Bazley against Temple for masses 1, 1 and 50 and charges −3/2, −1 and 4

In the 3D continuum (ħ = 1), three particles with masses 1, 1 and 50 and charges −3/2, −1 and 4 have
H = p₁²/2 + p₂²/2 + p₃²/100 + 3/(2r₁₂) − 6/r₁₃ − 4/r₂₃.
E is the bottom of the spectrum at zero total momentum, with no exchange symmetry imposed.

Final and intermediate bounds are rounded outwards (lower ones down, upper ones up), with the masses around a fixed centre rounded up. Gaps come from the printed bounds.

1. Bazley's projection. Since p₃² = (p₁ + p₂)² = p₁²/2 − p₂² + 2((1/2)p₁ + p₂)², the kinetic energy is at least that of masses 0.991 and 1.03 around a fixed centre. Without 3/(2r₁₂) the ground state is exp(−5.946r₁₃ − 4.12r₂₃), at −17.838 − 8.24 = −26.078, and the next level is 6.18 higher. That alone gives E ≥ −26.078. The bare ground state has ⟨r₁₂⟩ = 3/11.892 + 3/8.24 − (3·5.946² + 7·5.946·4.12 + 3·4.12²)/(2·10.066³) ≤ 0.4554, so by Cauchy–Schwarz 3/(2r₁₂) is at least (3/2)/0.4554 times its projector. That lifts this one state and leaves the next level where it is.
E ≥ −26.078 + min((3/2)/0.4554, 6.18) ≥ −22.785. It also shows that H's second level is at least −19.898.

2. Unscreened exponents. For ψ = exp(−5.88r₁₃ − 3.92r₂₃),
Hψ/ψ = −25.469808 − 0.0024/r₁₃ − 0.0016/r₂₃ + 3/(2r₁₂) − 0.460992·cos θ, with θ the angle at 3.
1/r₁₃ has mean and standard deviation 5.88, and 1/r₂₃ has 3.92; cos θ has mean 0 and variance 1/3. These are independent. Particle 2's cloud has the potential 1/r − (3.92 + 1/r)e^(−7.84r), and ⟨1/r₁₂²⟩ = ∫k dk/((1 + k²/138.2976)(1 + k²/61.4656))².
⟨1/r₁₂⟩ = 5.88·3.92·(5.88² + 3·5.88·3.92 + 3.92²)/9.8³ = 2.91648
⟨1/r₁₂²⟩ = 2·23.0496²·49.9408/19.208² − 8·23.0496⁴·ln(5.88/3.92)/19.208³ ≈ 14.63305, so Var(1/r₁₂) ≈ 6.1272
⟨1/(r₁₂r₁₃)⟩ = 5.88²·3.92·13.72/9.8² ≈ 19.36166, so their covariance is about 2.2128
⟨1/(r₁₂r₂₃)⟩ = 3.92²·5.88·15.68/9.8² ≈ 14.75174, so their covariance is about 3.3191
⟨cos θ/r₁₂⟩ = 23.0496²/9.8³ = 0.56448
H's mean is −25.469808 − 0.0024·5.88 − 0.0016·3.92 + (3/2)·2.91648, between −21.116 and −21.115, so E ≤ −21.115. Its variance, about (0.0024·5.88)² + (0.0016·3.92)² + 0.460992²/3 + (9/4)·6.1272 − 0.0072·2.2128 − 0.0048·3.3191 − 1.382976·0.56448, is at most 13.05.
Temple's inequality, mean − variance/(second level − mean), gives E ≥ −21.116 − 13.05/(21.115 − 19.898) ≥ −31.840.

3. Screened exponents. For ψ = exp(−5.7r₁₃ − 3r₂₃),
Hψ/ψ = −21.1599 − 0.186/r₁₃ − 0.94/r₂₃ + 3/(2r₁₂) − 0.342·cos θ.
1/r₁₃ has mean and standard deviation 5.7, and 1/r₂₃ has 3.
⟨1/r₁₂⟩ = 5.7·3·(5.7² + 3·5.7·3 + 3²)/8.7³ ≈ 2.409570
⟨1/r₁₂²⟩ = 2·17.1²·41.49/23.49² − 8·17.1⁴·ln(5.7/3)/23.49³ ≈ 10.10075, so Var(1/r₁₂) ≈ 4.2947
⟨1/(r₁₂r₁₃)⟩ = 5.7²·3·11.7/8.7² ≈ 15.06671, so their covariance is about 1.3322
⟨1/(r₁₂r₂₃)⟩ = 3²·5.7·14.4/8.7² ≈ 9.759810, so their covariance is about 2.5311
⟨cos θ/r₁₂⟩ = 17.1²/8.7³ ≈ 0.44405
H's mean is −21.1599 − 0.186·5.7 − 0.94·3 + (3/2)·2.409570, between −21.426 and −21.425, so E ≤ −21.425. Its variance, about (0.186·5.7)² + (0.94·3)² + 0.342²/3 + (9/4)·4.2947 − 0.558·1.3322 − 2.82·2.5311 − 1.026·0.44405, is at most 10.45.
Temple's inequality gives E ≥ −21.426 − 10.45/(21.425 − 19.898) ≥ −28.270.

4. Retuned exponents, aimed at Temple's bound. For ψ = exp(−5.8r₁₃ − 3.3r₂₃),
Hψ/ψ = −22.7103 − 0.084/r₁₃ − 0.634/r₂₃ + 3/(2r₁₂) − 0.3828·cos θ.
1/r₁₃ has mean and standard deviation 5.8, and 1/r₂₃ has 3.3.
⟨1/r₁₂⟩ = 5.8·3.3·(5.8² + 3·5.8·3.3 + 3.3²)/9.1³ ≈ 2.589435
⟨1/r₁₂²⟩ = 2·19.14²·44.53/22.75² − 8·19.14⁴·ln(5.8/3.3)/22.75³ ≈ 11.61691, so Var(1/r₁₂) ≈ 4.9117
⟨1/(r₁₂r₁₃)⟩ = 5.8²·3.3·12.4/9.1² ≈ 16.62298, so their covariance is about 1.6043
⟨1/(r₁₂r₂₃)⟩ = 3.3²·5.8·14.9/9.1² ≈ 11.36474, so their covariance is about 2.8196
⟨cos θ/r₁₂⟩ = 19.14²/9.1³ ≈ 0.48614
H's mean is −22.7103 − 0.084·5.8 − 0.634·3.3 + (3/2)·2.589435, between −21.406 and −21.405, so E ≤ −21.405. Its variance, about (0.084·5.8)² + (0.634·3.3)² + 0.3828²/3 + (9/4)·4.9117 − 0.252·1.6043 − 1.902·2.8196 − 1.1484·0.48614, is at most 9.390.
Temple's inequality gives E ≥ −21.406 − 9.390/(21.405 − 19.898) ≥ −27.637.

Result: −22.785 ≤ E ≤ −21.425. Relative to the trial state's total binding, 21.425, the gaps are 21.7% (no repulsion), 6.3% (Bazley), 48.6% (Temple, unscreened exponents), 31.9% (Temple, screened exponents) and 29.0% (Temple, retuned exponents). A large basis gives −21.520 (uncertified), 1.265 above the lower bound and 0.095 below the upper. By Eckart's inequality, the ground state's weight in exp(−5.7r₁₃ − 3r₂₃) is at least (21.425 − 19.898)/(22.785 − 19.898) ≥ 0.52.

Second case. Three particles with masses 1, 1 and 50 and charges −2, −1 and 6 have
H = p₁²/2 + p₂²/2 + p₃²/100 + 2/r₁₂ − 12/r₁₃ − 6/r₂₃.

1. Bazley's projection. Since p₃² = (p₁ + p₂)² = p₁²/2 − p₂² + 2((1/2)p₁ + p₂)², the kinetic energy is at least that of masses 0.991 and 1.03 around a fixed centre. Without 2/r₁₂ the ground state is exp(−11.892r₁₃ − 6.18r₂₃), at −71.352 − 18.54 = −89.892, and the next level is 13.905 higher. That alone gives E ≥ −89.892. The bare ground state has ⟨r₁₂⟩ = 3/23.784 + 3/12.36 − (3·11.892² + 7·11.892·6.18 + 3·6.18²)/(2·18.072³) ≤ 0.2797, so by Cauchy–Schwarz 2/r₁₂ is at least 2/0.2797 times its projector.
E ≥ −89.892 + min(2/0.2797, 13.905) ≥ −82.742. It also shows that H's second level is at least −75.987.

2. Unscreened exponents. For ψ = exp(−11.8r₁₃ − 5.88r₂₃),
Hψ/ψ = −88.645344 + 0.036/r₁₃ − 0.0024/r₂₃ + 2/r₁₂ − 1.38768·cos θ, with θ the angle at 3.
1/r₁₃ has mean and standard deviation 11.8, and 1/r₂₃ has 5.88; cos θ has mean 0 and variance 1/3. These are independent. Particle 2's cloud has the potential 1/r − (5.88 + 1/r)e^(−11.76r), and ⟨1/r₁₂²⟩ = ∫k dk/((1 + k²/556.96)(1 + k²/138.2976))².
⟨1/r₁₂⟩ = 11.8·5.88·(11.8² + 3·11.8·5.88 + 5.88²)/17.68³ ≈ 4.79554
⟨1/r₁₂²⟩ = 2·69.384²·173.8144/104.6656² − 8·69.384⁴·ln(11.8/5.88)/104.6656³ ≈ 40.1336, so Var(1/r₁₂) ≈ 17.136
⟨1/(r₁₂r₁₃)⟩ = 11.8²·5.88·23.56/17.68² ≈ 61.7095, so their covariance is about 5.1221
⟨1/(r₁₂r₂₃)⟩ = 5.88²·11.8·29.48/17.68² ≈ 38.4769, so their covariance is about 10.279
⟨cos θ/r₁₂⟩ = 69.384²/17.68³ ≈ 0.87111
H's mean is −88.645344 + 0.036·11.8 − 0.0024·5.88 + 2·4.79554, between −78.644 and −78.643, so E ≤ −78.643. Its variance, about (0.036·11.8)² + (0.0024·5.88)² + 1.38768²/3 + 4·17.136 + 0.144·5.1221 − 0.0096·10.279 − 5.55072·0.87111, is at most 65.18.
Temple's inequality, mean − variance/(second level − mean), gives E ≥ −78.644 − 65.18/(78.643 − 75.987) ≥ −103.185.

3. Screened exponents. For ψ = exp(−11.6r₁₃ − 4.5r₂₃),
Hψ/ψ = −78.9531 − 0.168/r₁₃ − 1.41/r₂₃ + 2/r₁₂ − 1.044·cos θ.
1/r₁₃ has mean and standard deviation 11.6, and 1/r₂₃ has 4.5.
⟨1/r₁₂⟩ = 11.6·4.5·(11.6² + 3·11.6·4.5 + 4.5²)/16.1³ ≈ 3.895161
⟨1/r₁₂²⟩ = 2·52.2²·154.81/114.31² − 8·52.2⁴·ln(11.6/4.5)/114.31³ ≈ 26.90949, so Var(1/r₁₂) ≈ 11.737
⟨1/(r₁₂r₁₃)⟩ = 11.6²·4.5·20.6/16.1² ≈ 48.12203, so their covariance is about 2.9382
⟨1/(r₁₂r₂₃)⟩ = 4.5²·11.6·27.7/16.1² ≈ 25.10216, so their covariance is about 7.5739
⟨cos θ/r₁₂⟩ = 52.2²/16.1³ ≈ 0.65293
H's mean is −78.9531 − 0.168·11.6 − 1.41·4.5 + 2·3.895161, between −79.457 and −79.456, so E ≤ −79.456. Its variance, about (0.168·11.6)² + (1.41·4.5)² + 1.044²/3 + 4·11.737 − 0.672·2.9382 − 5.64·7.5739 − 4.176·0.65293, is at most 43.96.
Temple's inequality gives E ≥ −79.457 − 43.96/(79.456 − 75.987) ≥ −92.130.

4. Retuned exponents, aimed at Temple's bound. For ψ = exp(−11.7r₁₃ − 4.8r₂₃),
Hψ/ψ = −81.5643 − 0.066/r₁₃ − 1.104/r₂₃ + 2/r₁₂ − 1.1232·cos θ.
1/r₁₃ has mean and standard deviation 11.7, and 1/r₂₃ has 4.8.
⟨1/r₁₂⟩ = 11.7·4.8·(11.7² + 3·11.7·4.8 + 4.8²)/16.5³ ≈ 4.10574
⟨1/r₁₂²⟩ = 2·56.16²·159.93/113.85² − 8·56.16⁴·ln(11.7/4.8)/113.85³ ≈ 29.7835, so Var(1/r₁₂) ≈ 12.926
⟨1/(r₁₂r₁₃)⟩ = 11.7²·4.8·21.3/16.5² ≈ 51.4073, so their covariance is about 3.3701
⟨1/(r₁₂r₂₃)⟩ = 4.8²·11.7·28.2/16.5² ≈ 27.9222, so their covariance is about 8.2146
⟨cos θ/r₁₂⟩ = 56.16²/16.5³ ≈ 0.70211
H's mean is −81.5643 − 0.066·11.7 − 1.104·4.8 + 2·4.10574, between −79.425 and −79.424, so E ≤ −79.424. Its variance, about (0.066·11.7)² + (1.104·4.8)² + 1.1232²/3 + 4·12.926 − 0.264·3.3701 − 4.416·8.2146 − 4.4928·0.70211, is at most 40.49.
Temple's inequality gives E ≥ −79.425 − 40.49/(79.424 − 75.987) ≥ −91.206.

Result: −82.742 ≤ E ≤ −79.456. Relative to the trial state's total binding, 79.456, the gaps are 13.1% (no repulsion), 4.1% (Bazley), 29.9% (Temple, unscreened exponents), 16.0% (Temple, screened exponents) and 14.8% (Temple, retuned exponents). A large basis gives −79.569 (uncertified). By Eckart's inequality, the ground state's weight in exp(−11.6r₁₃ − 4.5r₂₃) is at least (79.456 − 75.987)/(82.742 − 75.987) ≥ 0.51.